Moment hierarchy for the mixed-spin (5/2, 1/2) Heisenberg model on a modulated body-centred cubic lattice, J = (0.8, 1)

Spins 5/2 (A sites) and 1/2 (B sites) sit on an infinite body-centred cubic lattice with a periodic pattern of couplings. Its 3D cell has four sites (A1, A2, B1, B2), and B1(1,−1,0) is B1 shifted by (1,−1,0) cells. Each cell's 16 bonds form two symmetry classes:
class 1, J₁ = 0.8: A1–B1, A1–B1(1,−1,0), A1–B2, A1–B2(−1,−1,0), A2–B1(0,0,1), A2–B1(1,−1,1), A2–B2, A2–B2(−1,−1,0) (making separate nets)
class 2, J₂ = 1: A1–B1(1,0,0), A1–B1(0,−1,0), A1–B2(−1,0,0), A1–B2(0,−1,0), A2–B1(1,0,1), A2–B1(0,−1,1), A2–B2(−1,0,0), A2–B2(0,−1,0) (making separate nets)
H = Σ J Sᵢ·Sⱼ counts each bond once, with ħ = 1. Bound the ground-state energy per site, e.

Bounds and proved ranges are rounded outwards (lower ends down, upper ends up). Gaps and percentages come from the printed numbers.

Let c₁, c₂ be the means of ⟨S·S⟩ over each class. Then e = 1.6 c₁ + 2c₂. Squares give a first bound. Their four-spin terms cancel by S×S = iS, and an unbonded pair is given its extreme S·S.
Let S be B1's spin, and L₁ the sum over A1, A1(−1,1,0), A2(0,0,−1), A2(−1,1,−1) and L₂ the sum over A1(−1,0,0), A1(0,1,0), A2(−1,0,−1), A2(0,1,−1). For U = −18.9 S − 0.4 L₁ − 0.5 L₂ + iS×(0.8 L₁ + L₂) and V = 9.4 + S·(0.8 L₁ + L₂),
  0 ≤ U†·U + V² = 356.2675 + 59.12 S·L₁ + 73.5 S·L₂ + 0.64 L₁² + 1.6 L₁·L₂ + L₂².
On average S·L₁ = 4c₁, S·L₂ = 4c₂, L₁² ≤ 110, L₁·L₂ ≤ 100 and L₂² ≤ 110, so 236.48 c₁ + 294c₂ ≥ −696.6675.
Multiplying by 0.006766 gives e ≥ −4.71366 + R, with the remainder R = −0.00003 c₁ + 0.0108 c₂ (rounded away from zero). Since c₁ ≤ 5/4 and c₂ ≥ −7/4, R ≥ −0.01894. So e ≥ −4.7326.

Any state bounds e from above. These repeat a unit along the given cell vectors, perhaps with commuting or disjoint gates on top, so that interval arithmetic can evaluate them on the infinite lattice.
optimized unit | repeated by | e ≤
four unentangled spins | (1,0,0) (0,1,0) (0,0,1) | −4.5 + 10⁻⁶
four spins with 16 commuting gates exp(−iθSᶻSᶻ), one a bond, in local axes | (1,0,0) (0,1,0) (0,0,1) | −4.6939
one 9-site and one 7-site cluster | (2,0,0) (0,2,0) (0,0,1) | −4.5800
one 9-site and one 7-site cluster joined by two 3-site and four 2-site gates | (2,0,0) (0,2,0) (0,0,1) | −4.6106

The matrix ⟨P†Q⟩ over any list of operators is positive semidefinite in every state. A ground state averaged over symmetries keeps its energy, so entries can be equated under translations and 16 point operations, and many vanish or coincide by spin symmetries and time reversal. Optimizing over the remaining entries, or moments, is a semidefinite program, whose dual certificate is verified in interval arithmetic. Lists are centred on A1 and B1, with 1 included, and reach is the sum of an operator's sites' distances from the centre, in bonds. For example, with A1, B1, B1(1,0,0) as sites 0 to 2, the matrix's real part, summed over components, includes
P \ Q | S₀ | S₁ | S₂ | iS₀×S₁ | iS₀×S₂
S₀ | 35/4 | c₁ | c₂ | −c₁ | −c₂
S₁ | c₁ | 3/4 | ⟨S₁·S₂⟩ | c₁ | 0
S₂ | c₂ | ⟨S₁·S₂⟩ | 3/4 | 0 | c₂
iS₀×S₁ | −c₁ | c₁ | 0 | 35/8 − (1/2)c₁ | (35/4)⟨S₁·S₂⟩ − Re⟨(S₀·S₁)(S₀·S₂)⟩
iS₀×S₂ | −c₂ | 0 | c₂ | (35/4)⟨S₁·S₂⟩ − Re⟨(S₀·S₁)(S₀·S₂)⟩ | 35/8 − (1/2)c₂

rung | operators added (how many at each centre) | moments | e ≥ | relative gap to −4.6939 | uncertified c₁, c₂ | seconds
1 | Sᵢ to reach 1 (9+9) | 14 | −9.2223 | 96% | −2.56, −2.56 | <0.1
2 | Sᵢ to reach 2 (35+35) | 55 | −9.2223 | 96% | −2.56, −2.56 | <0.1
3 | Sᵢ·Sⱼ on bonds to reach 1 (8+8) | 62 | −5.4397 | 16% | −1.50, −1.52 | <0.1
4 | Sᵢ×Sⱼ on bonds to reach 1 (8+8) | 62 | −4.9541 | 5.5% | −1.36, −1.39 | <0.1
5 | rank-2 SᵢSⱼ on bonds to reach 1 (8+8) | 62 | −4.9540 | 5.5% | −1.36, −1.39 | <0.1
6 | products of spins two steps apart to reach 2 (162+162) | 765 | −4.7272 | 0.71% | −1.30, −1.32 | 0.9
7 | three-spin products to reach 2 (112+112) | 830 | −4.7217 | 0.59% | −1.30, −1.32 | 2
8 | Sᵢ to reach 3 (91+91); Sᵢ·Sⱼ on bonds to reach 3 (64+64); Sᵢ×Sⱼ on bonds to reach 3 (64+64); rank-2 SᵢSⱼ on bonds to reach 3 (64+64) | 3087 | −4.7081 | 0.30% | −1.29, −1.32 | 19
Rank 2 is the symmetric traceless part of the tensor product, and pairs two steps apart get all three products. Three-spin products live on connected triples, as Sᵢ(Sⱼ·Sₖ) and Sᵢ·(Sⱼ×Sₖ). The levels of a four-arm star require 4c₂ ≥ −5.5, but rungs 1, 2, 3, 4 and 5 have −10.24, −10.24, −6.08, −5.56 and −5.56. Rung 6 has −5.28.

Starting from rung 7's −4.7217, each group of operators is either dropped or extended by one shell, and the extensions' gains were used to choose rung 8:
operators | e ≥ if dropped | next reach (how many) | moments | e ≥ if extended
Sᵢ | −4.7275 | 3 (91+91) | 2209 | −4.7089
Sᵢ·Sⱼ on bonds | −4.7222 | 3 (64+64) | 1424 | −4.7210
Sᵢ×Sⱼ on bonds | −4.7275 | 3 (64+64) | 1958 | −4.7092
rank-2 SᵢSⱼ on bonds | −4.7217 | 3 (64+64) | 2460 | −4.7217
products of spins two steps apart | −4.7279 | not run | – | –
three-spin products | −4.7272 | not run | – | –
Dropping products of spins two steps apart costs most, 0.0062 or 22% of that rung's gap. Of the extensions that were run, that of Sᵢ gains most, 0.0128 or 46% of that rung's gap. Adding Sᵢ·Sⱼ on bonds gained 3.7826 at first, but only 0.0005 of that is lost by dropping them now.

Rung 8 raises the −4.7326 worked out above to −4.7081, with a separate certificate that isn't printed. So −4.7081 ≤ e ≤ −4.6939, which is 0.1939 to 0.2081 below the unentangled state's −4.5. Quantum Monte Carlo on 1024 sites at temperature 1/20 gives an uncertified −4.7044 ± 0.0010. Minimizing and maximizing a mean under rung 7 and e ≤ −4.6939 bounds it too.
symmetry-averaged mean | rung 8, uncertified | best trial state | proved range
c₁ | −1.294 | −1.290 | −1.337 to −1.242
c₂ | −1.319 | −1.315 | −1.353 to −1.277
S·S on A1–A2 (2 steps) | 6.209 | not run | ≥ 6.046
S·S on A1–A1(1,0,0) (2 steps) | 6.208 | not run | ≥ 6.061
S·S on A1–B1(−1,0,0) (3 steps) | −1.200 | not run | −1.338 to −1.063
S·S on A1–B1(0,0,1) (3 steps) | −1.201 | not run | −1.388 to −1.003
S·S on A1–A1(0,0,1) (4 steps) | 6.204 | not run | not run

At other values of J₁, rung 7 and a state with commuting gates, its repeating unit and angles chosen afresh for each row, give these bounds, beside the rung's uncertified means:
J₁ | e ≥ | e ≤ | relative gap | c₁ | c₂ | S·S on A1–A2
0.2 | −3.2080 | −3.1873 | 0.65% | −1.21 | −1.36 | 6.23
0.4 | −3.7000 | −3.6778 | 0.60% | −1.25 | −1.35 | 6.23
0.6 | −4.2063 | −4.1814 | 0.60% | −1.28 | −1.34 | 6.23
1 | −5.2435 | −5.2126 | 0.59% | −1.31 | −1.31 | 6.24
1.2 | −5.7699 | −5.7359 | 0.59% | −1.32 | −1.30 | 6.24
1.6 | −6.8324 | −6.7921 | 0.59% | −1.33 | −1.28 | 6.24